Deep tunnelling of CD₃ in methoxyacetylene

The CD₃ group of methoxyacetylene (SMILES C#COC) turns about its C–O bond. In cm⁻¹, on 2π-periodic functions,

H = −3.45 d²/dφ² + V, V = 536(1 − cos 3φ)/2 + 2(1 − cos 6φ)/2.

V was fitted to MP2/def2-TZVPP energies along a relaxed scan, and F = 3.45 comes from the reduced moment of inertia; the rounded numbers define H.

The ground state, of energy E₀, has period 2π/3. The lowest level whose state gains a phase exp(2πi/3) over that angle lies higher by δ. Bound δ without subtracting two energies. All claims are about this model, not about experiment.

Bounds on E₀, δ and the integrals M and R are rounded outwards (lower ones down, upper ones up), but the tabulated q± and ψ± to the nearest. Ratios, percentages and bounds on δ come from the printed numbers.

Put θ = 3φ, let ψ be the ground state, and write M = ∫ψ² dθ and R = ∫ψ⁻² dθ over one period. Write the other state as fψ, with f(θ + 2π) = exp(2πi/3)f(θ). Then δ = min 31.05∫ψ²|f′|²/∫ψ²|f|². Over any period f changes by √3|f|, so by Cauchy–Schwarz 3|f|² ≤ R∫ψ²|f′|², and δ ≥ 93.15/(MR). Since 4·2 < 536, V rises all the way from θ = 0 to π, and ψ falls. Now try f = 1 + (exp(2πi/3) − 1)t, with t(θ) = R⁻¹∫₀^θ ψ⁻². It has |f|² = 1 − 3t(1 − t), and ψ²t ≤ θ/R up to π, so ∫ψ²|f|² ≥ M − 3π²/R and δ ≤ 93.15/(MR − 3π²).

A rough E₀ is enough. With c = cos θ, exp(1.96c) has local energy 150.7183 − 207.142c + 117.2817c² ≥ 59.2, which is Barta's lower bound. The state cos^8(θ/2) has ⟨c⟩ = 8/9 and energy 31.05·8²/60 + 536/18 + 2·17/(9·10) ≈ 33.12 + 29.78 + 0.38. So 59.2 ≤ E₀ ≤ 63.3.

Start at the barrier top with ψ = 1, ψ′ = 0, and follow ψ″ = qψ, q = (V − E₀)/31.05, into the well. By Sturm's comparison a larger q makes ψ larger. On 6 steps of 30°, use q₊ = (max V − 59.2)/31.05 or q₋ = (min V − 63.3)/31.05, with values of ψ± at each step's end:

θ | V | q₋ | q₊ | ψ₋ | ψ₊
180° to 150° | 536.0 to 500.6 | 14.08 | 15.36 | 3.64 | 3.96
150° to 120° | 500.6 to 403.5 | 10.96 | 14.22 | 21.5 | 28.6
120° to 90° | 403.5 to 270.0 | 6.657 | 11.09 | 94.0 | 174
90° to 60° | 270.0 to 135.5 | 2.325 | 6.789 | 269 | 770
60° to 30° | 135.5 to 36.4 | −0.8662 | 2.457 | 467 | 2240
30° to 0° | 36.4 to 0.0 | −2.039 | −0.7341 | held | 3970

The first entries are cosh(3.753π/6) and cosh(3.919π/6). ψ₋ is held constant from the step on which it would turn down, since the true ψ keeps rising. Integrating exactly, M ≤ 2∫ψ₊² ≤ 1.33×10⁷ and R ≤ 2∫ψ₋⁻² ≤ 0.535, which already proves δ ≥ 1.30×10⁻⁵ cm⁻¹. The table refines the steps, and its starred rows use 62.897 ≤ E₀ ≤ 62.898, from 11 plane waves and a Schur complement.

steps | M | R | δ | upper/lower | time
6 | [416000, 1.33×10⁷] | [0.510, 0.535] | [1.30×10⁻⁵, 0.000440] | 34 | 2 ms
20 | [1530000, 4700000] | [0.5117, 0.5174] | [3.83×10⁻⁵, 0.000119] | 3.1 | 3 ms
100 | [2300000, 3210000] | [0.5124, 0.5154] | [5.63×10⁻⁵, 7.91×10⁻⁵] | 1.40 | 8 ms
500 | [2490000, 2970000] | [0.5127, 0.5151] | [6.08×10⁻⁵, 7.30×10⁻⁵] | 1.20 | 40 ms
2500 | [2530000, 2920000] | [0.5127, 0.5151] | [6.19×10⁻⁵, 7.19×10⁻⁵] | 1.16 | 200 ms
2500* | [2563000, 2585000] | [0.514788, 0.514814] | [6.999×10⁻⁵, 7.061×10⁻⁵] | 1.0089 | 200 ms
20000* | [2572700, 2575400] | [0.5147991, 0.5148028] | [7.0258×10⁻⁵, 7.0335×10⁻⁵] | 1.0011 | 1.3 s

At 2500 steps the rough E₀ accounts for 94% of ln(upper/lower). In the end E₀ is known to 0.001 cm⁻¹ and δ to 7.7×10⁻⁸, or 0.11% of itself; subtraction would need both levels to 10 digits (uncertified, it gives 7.0295×10⁻⁵). Half a tunnelling period of the CD₃ group in methoxyacetylene is about 2.4×10⁻⁷ s. Mathieu's deep-well formula 186.3·√(2/π)·s^(3/4)·exp(−4√s), with s = 536/31.05 ≈ 17.2625 and the term 2(1 − cos 6φ)/2 ignored, gives 7.63×10⁻⁵, or 1.09 times the lower bound.

Gaps and ratios use the printed bounds unless stated. Intermediate decimals and uncertified values are each rounded from full precision. The final bounds are the row with 20000 steps, and the worked staircase is the first row.